Certifying the spin gap of a six-site cluster with 10 bonds in the Hubbard model

The six sites have one orbital each, and the 10 bonds are 1–2–3–4–5–6, 1–3, 1–4, 2–5, 2–6 and 4–6. The Hamiltonian is H = −t Σ hᵢⱼ + U Σ nᵢ↑nᵢ↓, where hᵢⱼ = Σσ (c†ᵢσ cⱼσ + h.c.) hops along a bond. Here t = −1 and U = 3, so energies are in units of |t|.

For seven electrons in this finite lattice model, E(S) is the lowest energy with total spin S. Which spin lies lowest, and by how much?

Bounds are rounded outwards (lower ones down, upper ones up). Gaps and percentages come from the rounded numbers.

The one-electron levels are −2.372, −1 (twice), 0, 1 and 3.372, so seven free electrons leave an open shell, with one in the orbital at 0. That level is spanned by |2⟩ − |4⟩.

S | multiplets | free electrons | E(S) ≤ (numerical eigenvector)
1/2 | 210 | −8.74 | −3.634
3/2 | 84 | −6.74 | −2.154
5/2 | 6 | −2.37 | 0.628

The trial states suggest Δ = E(3/2) − E(1/2) ≈ 1.480, but a positive lower bound on Δ needs a lower bound on E(3/2) above −3.634. We minimize ⟨H⟩ over moments for which ⟨A†B⟩ is a positive semidefinite matrix, and verify the dual solution in interval arithmetic. The sector enters as ⟨A†Z⟩ = 0 for Z = Σnᵢ − 7 and the total Sᶻ − S and S⁺, which annihilate a multiplet's top state. Operators that lead to an impossible sector are set to annihilate the state. Moments are averaged over the 16 permutations of the sites that preserve H. Rung 0 draws A and B from 1, cᵢσ, nᵢ, nᵢ↑nᵢ↓, cᵢ↑cᵢ↓ and the spins Sᵢ, and each later rung adds a family, all together with adjoints, spin-rotated images and i ↔ j.

rung | added | moments | seconds | E(1/2) ≥ | E(3/2) ≥ | Δ ≥ | Δ ≤
0 | – | 49 and 49 | 0.07 | −5.745 | −3.745 | −0.111 | 3.591
1 | nᵢ↓cᵢ↑ on the 6 sites | 67 and 67 | 0.08 | −3.889 | −2.455 | 1.179 | 1.735
2 | Sᶻᵢcⱼ↑ + S⁻ᵢcⱼ↓ on the 10 bonds | 141 and 141 | 0.2 | −3.683 | −2.252 | 1.382 | 1.529
3 | Sᶻᵢcₖ↑ + S⁻ᵢcₖ↓ on the 5 pairs i, k two bonds apart | 189 and 189 | 0.4 | −3.663 | −2.226 | 1.408 | 1.509
4 | c†c and cc on all 15 pairs (the D, Q and G conditions) | 250 and 250 | 0.7 | −3.644 | −2.155 | 1.479 | 1.490

Rung 1 is the first to prove Δ > 0, and the last bracket is 0.74% as wide as the expected gap. For the other spins, a certified diagonalization gives E(5/2) ≥ 0.627. So the ground state is a doublet, and these bounds put every other spin at least 1.479 higher. Here the sectors are small enough for verified Cholesky factorizations of H − E. With the numerical eigenvectors they give −3.6350 ≤ E(1/2) ≤ −3.6349 and −2.1545 ≤ E(3/2) ≤ −2.1544, so 1.4804 ≤ Δ ≤ 1.4806. The differences of each rung's two lower bounds, 1.434, 1.431, 1.437 and 1.489 from rung 1 on, are only estimates. At rung 4, a rotation-invariant mixture with only ⟨S²⟩ ≥ 15/4 has 119 moments and gives E(3/2) ≥ −2.349, a loss of 0.194. Keeping Sᶻ = 3/2 but dropping the condition on S⁺ gives −2.155, with no loss at these digits.

Some uncertified moments at rung 4, beside the symmetry-averaged trial states', are:

moment | S = 1/2, optimum | S = 1/2, trial | S = 3/2, optimum | S = 3/2, trial
⟨Sᶻ₁⟩ | −0.012 | −0.012 | 0.246 | 0.246
⟨Sᶻ₂⟩ | 0.274 | 0.275 | 0.258 | 0.258
⟨h₁₂⟩ | −0.660 | −0.660 | −0.643 | −0.643
⟨h₁₃⟩ | −1.442 | −1.447 | −0.588 | −0.588
electrons per orbital at −2.372 | 1.974 | 1.975 | 1.970 | 1.970
electrons per orbital at −1.000 | 1.914 | 1.916 | 1.484 | 1.484
electrons per orbital at 0.000 | 1.002 | 1.000 | 1.000 | 1.000
electrons per orbital at 1.000 | 0.134 | 0.128 | 0.953 | 0.953
electrons per orbital at 3.372 | 0.062 | 0.065 | 0.110 | 0.110

For other values of U the first rungs give these lower bounds on Δ.

U | E(1/2) ≤ | E(3/2) ≤ | difference | rung 1 | rung 2 | rung 3 | rung 4
−8 | −28.403 | −21.629 | 6.774 | 6.439 | 6.539 | 6.609 | 6.773
−2 | −12.910 | −10.235 | 2.675 | 2.601 | 2.623 | 2.639 | 2.674
1 | −6.901 | −5.118 | 1.783 | 1.745 | 1.767 | 1.771 | 1.782
2 | −5.204 | −3.587 | 1.617 | 1.457 | 1.562 | 1.577 | 1.616
4 | −2.172 | −0.808 | 1.364 | 0.929 | 1.226 | 1.263 | 1.363
8 | 2.975 | 4.000 | 1.025 | 0.308 | 0.778 | 0.844 | 1.023
16 | 11.869 | 12.570 | 0.701 | −0.145 | 0.391 | 0.471 | 0.697